Ground-space overlaps and the gap of a 5-state chain with a matrix-product ground state

On an infinite chain with the states |0⟩, |1⟩, |2⟩, |3⟩, |4⟩, Ω has amplitudes ⋯A(s₁)A(s₂)⋯, where
A(0) = [[0,1,1], [−1,0,0], [1,0,0]]
A(1) = [[1,0,0], [0,−1,−1], [0,−1,1]]
A(2) = [[1,0,0], [0,−1,0], [0,−1,0]]
A(3) = [[0,1,0], [−1,0,0], [−1,0,0]]
A(4) = [[1,0,0], [0,1,1], [0,1,1]]
In H = Σhᵢ, each h projects 2 adjacent sites on the kernel of their density matrix in Ω. Bound the bulk gap Δ.

All bounds are rounded outwards (lower ones down, upper ones up). Percentages come from the printed bounds.

The entries of A(s₁)A(s₂) give the 2-site states that occur in Ω:
(1,1): −2|03⟩ + |11⟩ + |12⟩ + |14⟩ + |21⟩ + |22⟩ + |24⟩ − |30⟩ − |33⟩ + |41⟩ + |42⟩ + |44⟩
(1,2): −2|01⟩ − 2|02⟩ + 2|04⟩ + |10⟩ + |13⟩ + |20⟩ + |23⟩ − |31⟩ − |32⟩ + |34⟩ + |40⟩ + |43⟩
(1,3): 2|04⟩ + |10⟩ + |20⟩ − |31⟩ + |34⟩ + |40⟩
(2,1): −|01⟩ − |02⟩ − |04⟩ + 2|13⟩ + |20⟩ + |23⟩ − |31⟩ − |32⟩ − |34⟩ − 2|43⟩
(2,2): −|00⟩ − |03⟩ + 2|11⟩ + 2|12⟩ − 2|14⟩ + |21⟩ + |22⟩ − |24⟩ − |30⟩ − |33⟩ − 2|41⟩ − 2|42⟩ + 2|44⟩
(2,3): −|00⟩ − 2|14⟩ + |21⟩ − |24⟩ − |30⟩ + 2|44⟩
(3,1): |01⟩ + |02⟩ + |04⟩ + 2|10⟩ + |20⟩ + |23⟩ − |31⟩ − |32⟩ − |34⟩ − 2|43⟩
(3,2): |00⟩ + |03⟩ + |21⟩ + |22⟩ − |24⟩ − |30⟩ − |33⟩ − 2|41⟩ − 2|42⟩ + 2|44⟩
(3,3): |00⟩ + 2|11⟩ + |21⟩ − |24⟩ − |30⟩ + 2|44⟩
They span 9 of 25 dimensions. Products of length 2 span all 3×3 matrices and 3 sites have exactly 9 zero-energy states. So on any longer stretch those differ only by their end indices, and Ω is the infinite chain's only one.

Lower bounds. Let εₘ be the least nonzero level of m consecutive terms with open ends. Terms more than 1 apart commute, so their products are ≥ 0, and ‖h‖ ≤ 1. Squaring the block and adding its translates, as Knabe did, then gives Δ ≥ (mεₘ − 1)/(m − 1), which no length below makes positive. A semidefinite program also looks for a γ for which H² − γH splits into positive m-term pieces and positive distant products, so Δ ≥ γ.
m | largest matrix | εₘ ≥ | unknowns in the program | γ | seconds
2 | 63 | 0.0930 | 72 | fails (≈ −0.47) | 0.07
3 | 313 | 0.1090 | – | not run | 0.08

The transfer map E(X) = ΣA(s)XA(s)ᵀ is [[3,2,1,1,1], [2,3,2,2,2], [0,3,0,2,0], [0,3,2,0,0], [2,3,0,0,2]] on X₁₁,X₂₂,X₂₃,X₃₂,X₃₃ and [[−1,0,−2,−1], [−1,2,0,1], [−2,−1,−1,0], [0,1,−1,2]] on X₁₂,X₁₃,X₂₁,X₃₁. From (x + 2)(x − 2)(x − 8)(x² − 3)(x² − 10)(x² − 2x + 2) = 0 its top eigenvalue is λ = 8, with left eigenvector L = [[4,0,0], [0,7,3], [0,3,3]] and right R = [[3,0,0], [0,4,2], [0,2,3]]. The next in modulus is 3.16, so the correlation length is 1.08.

Inner products of n-site ground states are entries of Eⁿ, here block by block:
E²: [[15,21,9,9,9], [16,31,12,12,12], [6,15,10,6,6], [6,15,6,10,6], [16,19,8,8,12]]; [[5,1,5,−1], [−1,5,1,5], [5,−1,5,1], [1,5,−1,5]]
E³: [[105,174,75,75,75], [134,233,102,102,102], [60,123,48,56,48], [60,123,56,48,48], [110,173,70,70,78]]; [[−16,−4,−14,−6], [−6,14,−4,16], [−14,−6,−16,−4], [−4,16,−6,14]]
They fix δ = ‖G_XY G_YZ − G_XYZ‖, where G projects on the zero-energy states of adjacent stretches X, Y, Z. Following Fannes, Nachtergaele and Werner, cover the chain by blocks XY of m terms, s = |X| = |Z| sites apart. Each is at least εₘ(1 − G), and those projectors add up to an operator with gap at least 1 − 2δ. Averaging over the s placements gives Δ ≥ (s/m)εₘ(1 − 2δ):
2+1+2 sites: δ ≤ 0.7, no bound
2+2+2 sites: δ ≤ 0.319, Δ ≥ (2/3)·0.1090·0.362 ≥ 0.0263
Nachtergaele's martingale method instead sorts an excitation by the leftmost site Z at which it leaves the ground space. If YZ has n sites and m terms, X is infinite and δ√n < 1, then Δ ≥ εₘ(1 − δ√n)²/m:
∞+2+1 sites: δ ≤ 0.278, δ√3 ≤ 0.482, Δ ≥ 0.0930·0.518²/2 ≥ 0.0124
∞+3+1 sites: δ ≤ 0.119, δ√4 ≤ 0.238, Δ ≥ 0.1090·0.762²/3 ≥ 0.0210

One site has density matrix [[14,0,0,9,0], [0,26,21,0,−26], [0,21,19,0,−21], [9,0,0,16,0], [0,−26,−21,0,47]]/122. A single mode Σₓe^(ikx)(Oₓ − ⟨O⟩)Ω is orthogonal to Ω, so Δ is at most its energy f/S, where f and S are the Fourier sums over all x of ⟨O₀†HOₓ⟩ and of the connected Cₓ = ⟨O₀†Oₓ⟩. Cₓ and S come from unrounded values. The 9 best distinct bounds from the |s⟩⟨t|, with k the best multiple of π/2 or π/3 for each O:
O | ⟨O⟩ | C₀, C₁, C₂ | f | k | S | Δ ≤
|1⟩⟨0| | 0 | 7/61, −3/244, 15/1952 | 0.1202 − 0.0002254 cos k | π | 89/549 | 0.743
|1⟩⟨3| | 0 | 8/61, −21/976, 39/3904 | 0.1438 + 0.01303 cos k | π | 0.2074 | 0.631
|1⟩⟨4| | −13/61 | 0.340, 0.0191, 0.0148 | 0.363 − 0.0207 cos k | 0 | 0.414 | 0.827
|2⟩⟨3| | 0 | 8/61, −1/61, 73/7808 | 0.1653 − 0.004415 cos k | π | 0.1925 | 0.882
|3⟩⟨2| | 0 | 19/122, −1/61, 73/7808 | 0.1832 − 0.0007125 cos k | π | 0.2171 | 0.848
|4⟩⟨0| | 0 | 7/61, 11/488, 1/488 | 0.1101 + 0.02682 cos k | 0 | 249/1525 | 0.839
|4⟩⟨1| | −13/61 | 624/3721, 0.0191, 0.0148 | 0.1513 + 0.03532 cos k | π | 48/305 | 0.737
|4⟩⟨2| | −21/122 | 0.126, 0.0226, 0.00764 | 0.11634 + 0.047154 cos k | π | 0.092730 | 0.747
|4⟩⟨3| | 0 | 8/61, 15/488, 51/7808 | 0.1113 + 0.007180 cos k | 0 | 0.2019 | 0.587
Optimizing a plane wave of one tensor that replaces the A's on 1, 2, 3 sites (36, 180, 900 parameters, 6 s) gives Δ ≤ 0.168, 0.154, 0.153 at k = π.

So 0.0263 ≤ Δ ≤ 0.153, a width of 83% of the upper bound. Overlapping blocks reach 17% of the upper bound, and the martingale method 14%.